Quenched free energy of a disordered monomer–dimer gas on a ladder

Dimers cover bonds of an infinite two-leg ladder without sharing sites. A step adds a rung, with weight u for a dimer on it, and x for each dimer from it to the next rung. Steps are independently of type A with (x, u) = (2, 3) or B with (x, u) = (6, 1), with probabilities 3/4 and 1/4. Bound γ = lim ⟨ln Z⟩/N = −βf per step.

Bounds are rounded outwards (lower ones down, upper ones up), as are the least and greatest ratios below. Gaps come from the printed numbers.

The state is the number of dimers that reach forward, 0, 1 or 2. From the old state (row) to the new (column), the transfer matrices are A = [4 4 4; 1 2 0; 1 0 0] and B = [2 12 36; 1 6 0; 1 0 0].

By Jensen, averaging Z itself bounds γ from above: (3/4)A + (1/4)B = [7 12 24; 2 6 0; 2 0 0]/2 has the characteristic polynomial 2λ³ − 13λ² − 15λ + 72 and top eigenvalue 6.8261, so γ ≤ 1.9208. Multiplying each type's matrix by some c > 0 only adds ⟨ln c⟩ to γ, but can improve this annealed bound (Morita). Annealing shifts the types' frequencies to 0.644 and 0.356, and c = (5, 3) counters that. It gives [33 48 84; 9 24 0; 9 0 0]/2, with eigenvalue 29.2326, and subtracting (3/4) ln 5 + (1/4) ln 3 leaves γ ≤ 1.8936. Such weights on runs of 2, 3 and 4 steps give 1.892946, 1.8928666 and 1.8928591. From below, ln Z is convex in the entries' logarithms, so each entry may be replaced by its geometric mean: [3.3636 5.2643 6.9282; 1 2.6321 0; 1 0 0] has eigenvalue 6.0494, and γ ≥ 1.7999.

End the product of matrices with the column e = (4, 1, 1), which doesn't change γ. A step M after the k steps W multiplies Z by a weighted mean of the ratios of WMe's components to We's, whatever came earlier. So the mean logarithms of the least and greatest ratio bound γ.
k = 0: Ae = (24, 6, 4): 4 to 6; Be = (56, 10, 4): 4 to 14. So ln 4 ≤ γ ≤ (3/4) ln 6 + (1/4) ln 14, or 1.386 ≤ γ ≤ 2.004.
k = 1: AAe = (136, 36, 24): 17/3 to 6; ABe = (280, 76, 56): 35/3 to 14; BAe = (264, 60, 24): 33/7 to 6; BBe = (376, 116, 56): 47/7 to 14. So (9/16) ln(17/3) + (3/16) ln(35/3) + (3/16) ln(33/7) + (1/16) ln(47/7) ≤ γ ≤ (3/4) ln 6 + (1/4) ln 14, or 1.846 ≤ γ ≤ 2.004.
k = 2: AAAe = (784, 208, 136): 17/3 to 52/9; AABe = (1648, 432, 280): 35/3 to 206/17; ABAe = (1392, 384, 264): 33/7 to 96/19; ABBe = (2192, 608, 376): 47/7 to 8; BAAe = (1568, 352, 136): 17/3 to 196/33; BABe = (3488, 736, 280): 35/3 to 436/33; BBAe = (2112, 624, 264): 33/7 to 264/47; BBBe = (4160, 1072, 376): 47/7 to 520/47. So 1.846 ≤ γ ≤ 1.907.
k = 3: AAAAe = (4512, 1200, 784): 282/49 to 75/13; AAABe = (9440, 2512, 1648): 590/49 to 206/17; AABAe = (8160, 2160, 1392): 510/103 to 5; AABBe = (12704, 3408, 2192): 794/103 to 71/9; ABAAe = (8224, 2272, 1568): 514/87 to 196/33; ABABe = (18016, 4960, 3488): 155/12 to 436/33; ABBAe = (12000, 3360, 2112): 750/137 to 264/47; ABBBe = (22432, 6304, 4160): 10.233 to 520/47; BAAAe = (8960, 2032, 784): 40/7 to 127/22; BAABe = (18560, 4240, 1648): 580/49 to 206/17; BABAe = (16896, 3696, 1392): 528/109 to 231/46; BABBe = (25216, 5840, 2192): 788/109 to 365/46; BBAAe = (12256, 3680, 1568): 383/66 to 196/33; BBABe = (25888, 7904, 3488): 809/66 to 436/33; BBBAe = (21216, 5856, 2112): 51/10 to 264/47; BBBBe = (34720, 10592, 4160): 217/26 to 520/47. The unrounded ratios give 1.888 ≤ γ ≤ 1.904.

Gaps are relative to the plain annealed bound's excess over the last row's midpoint, 0.0279.
k | sequences | γ ≥ | γ ≤ | gap | time
3 | 16 | 1.888 | 1.904 | 57% | <0.01 s
4 | 32 | 1.8889 | 1.8941 | 19% | <0.01 s
5 | 64 | 1.8925 | 1.8938 | 4.7% | <0.01 s
6 | 128 | 1.89253 | 1.89297 | 1.6% | <0.01 s
7 | 256 | 1.89282 | 1.89294 | 0.43% | <0.01 s
8 | 512 | 1.892831 | 1.892868 | 0.13% | <0.01 s
10 | 2,048 | 1.8928557 | 1.8928589 | 0.011% | 0.01 s
12 | 8,192 | 1.89285776 | 1.89285803 | 0.00097% | 0.04 s

The periodic chain AABA = [1648 1216 352; 432 336 96; 280 208 64] grows at 1.9039 per step, above γ. Long pure stretches, with eigenvalues 5.7588 and 9.3834, give 1.8728, below γ.